Lattice gas on a chain with the infinite-range repulsion 243(1/3)ʳ, altered at short range

Each site of an infinite chain holds at most one classical particle, and every pair at distance r costs V(r) = 243(1/3)ʳ, except that V(3) = 27. Bound the least energy per site, E₀, over all configurations of density θ = 3/5, 5/8, 7/11 or 3/4.

Bounds, including those on the terms of a sum, are rounded outwards (lower ones down, upper ones up). Gaps come from the printed bounds.

Number the particles along the chain. The distance from one to its k-th successor is an integer with mean k/θ. If a potential U is convex, Jensen's inequality says that it costs least when that distance takes only the two nearest integers. Summing over k gives Hubbard's lower bound.

Here V = 81, 27, 27, 3, 1, 1/3, … is not convex, as its second difference is −24 at r = 3. The greatest convex U below V differs from it in U(3) = 15.

Another bound treats distances below R exactly, by a linear program over the frequencies of R-site windows. The positive tail can be dropped, or kept as a convex potential by extending it linearly inwards. For R = 4 the extension is 9, 7 and 5 at r = 1, 2 and 3, which leaves 72, 20 and 22 for the windows. Hubbard's bound on the convex part is then added to theirs.

At θ = 3/5, k = 1 to 3 cost at least (U(1) + 2U(2))/3 = 45, (2U(3) + U(4))/3 = 11 and U(5) = 1 per particle. Each further 3 in k adds 5 to the distances, and all those terms add at least 0.219. The sum, times θ, gives E₀ ≥ 34.331. The most even pattern, 11010 repeated, has E ≤ 39.132. Repeating 1110101010 does better, with E ≤ 37.013. So Hubbard's bound leaves a gap of 7.2% of that energy. The table gives the lower bounds from windows, with their gaps.

R | tail dropped | tail kept
4 | 35.100 (5.2%) | 36.731 (0.76%)
6 | 36.800 (0.58%) | 36.998 (0.041%)
8 | 36.988 (0.068%) | 37.012 (0.0027%)
10 | 37.009 (0.011%) | 37.012 (0.0027%)

So 37.012 ≤ E₀ ≤ 37.013, which meet to within rounding.

At θ = 5/8, k = 1 to 5 cost at least (2U(1) + 3U(2))/5 = 48.6, (4U(3) + U(4))/5 = 12.6, (U(4) + 4U(5))/5 = 1.4, (3U(6) + 2U(7))/5 ≥ 0.244 and U(8) ≥ 0.037 per particle. Each further 5 in k adds 8 to the distances, and all those terms add at least 0.0088. The sum, times θ, gives E₀ ≥ 39.306. The most even pattern, 11011010 repeated, has E ≤ 45.307. Repeating 11101010 does better, with E ≤ 42.474. So Hubbard's bound leaves a gap of 7.5%.

R | tail dropped | tail kept
4 | 40.500 (4.6%) | 42.306 (0.40%)
6 | 42.250 (0.53%) | 42.473 (0.0024%)
8 | 42.444 (0.071%) | 42.473 (0.0024%)
10 | 42.470 (0.0094%) | 42.473 (0.0024%)

So 42.473 ≤ E₀ ≤ 42.474, which meet to within rounding.

At θ = 7/11, k = 1 to 7 cost at least (3U(1) + 4U(2))/7 ≥ 50.1428, (6U(3) + U(4))/7 ≥ 13.2857, (2U(4) + 5U(5))/7 ≥ 1.5714, (5U(6) + 2U(7))/7 ≥ 0.2698, (U(7) + 6U(8))/7 ≥ 0.0476, (4U(9) + 3U(10))/7 ≥ 0.0088 and U(11) ≥ 0.0013 per particle. Each further 7 in k adds 11 to the distances, and all those terms add at least 0.00033. The sum, times θ, gives E₀ ≥ 41.572. The most even pattern, 11011011010 repeated, has E ≤ 48.118. Domains that repeat 11101010 on 4/11 and 11101011101010 on 7/11 of the chain do better, with E ≤ 44.968. So Hubbard's bound leaves a gap of 7.6%.

R | tail dropped | tail kept
4 | 42.954 (4.5%) | 44.845 (0.27%)
6 | 44.727 (0.54%) | 44.966 (0.0044%)
8 | 44.939 (0.064%) | 44.966 (0.0044%)
10 | 44.964 (0.0089%) | 44.967 (0.0022%)

So 44.967 ≤ E₀ ≤ 44.968, which meet to within rounding.

At θ = 3/4, k = 1 to 3 cost at least (2U(1) + U(2))/3 = 63, (U(2) + 2U(3))/3 = 19 and U(4) = 3 per particle. Each further 3 in k adds 4 to the distances, and all those terms add at least 1.012. The sum, times θ, gives E₀ ≥ 64.509. The most even pattern, 1110 repeated, has E ≤ 70.510. No period of up to 18 sites does better. So Hubbard's bound leaves a gap of 8.5%.

R | tail dropped | tail kept
4 | 67.500 (4.3%) | 70.509 (0.0014%)
6 | 70.250 (0.37%) | 70.509 (0.0014%)
8 | 70.472 (0.054%) | 70.509 (0.0014%)
10 | 70.506 (0.0057%) | 70.509 (0.0014%)

So 70.509 ≤ E₀ ≤ 70.510, which meet to within rounding.

The linear programs took 0.7 s.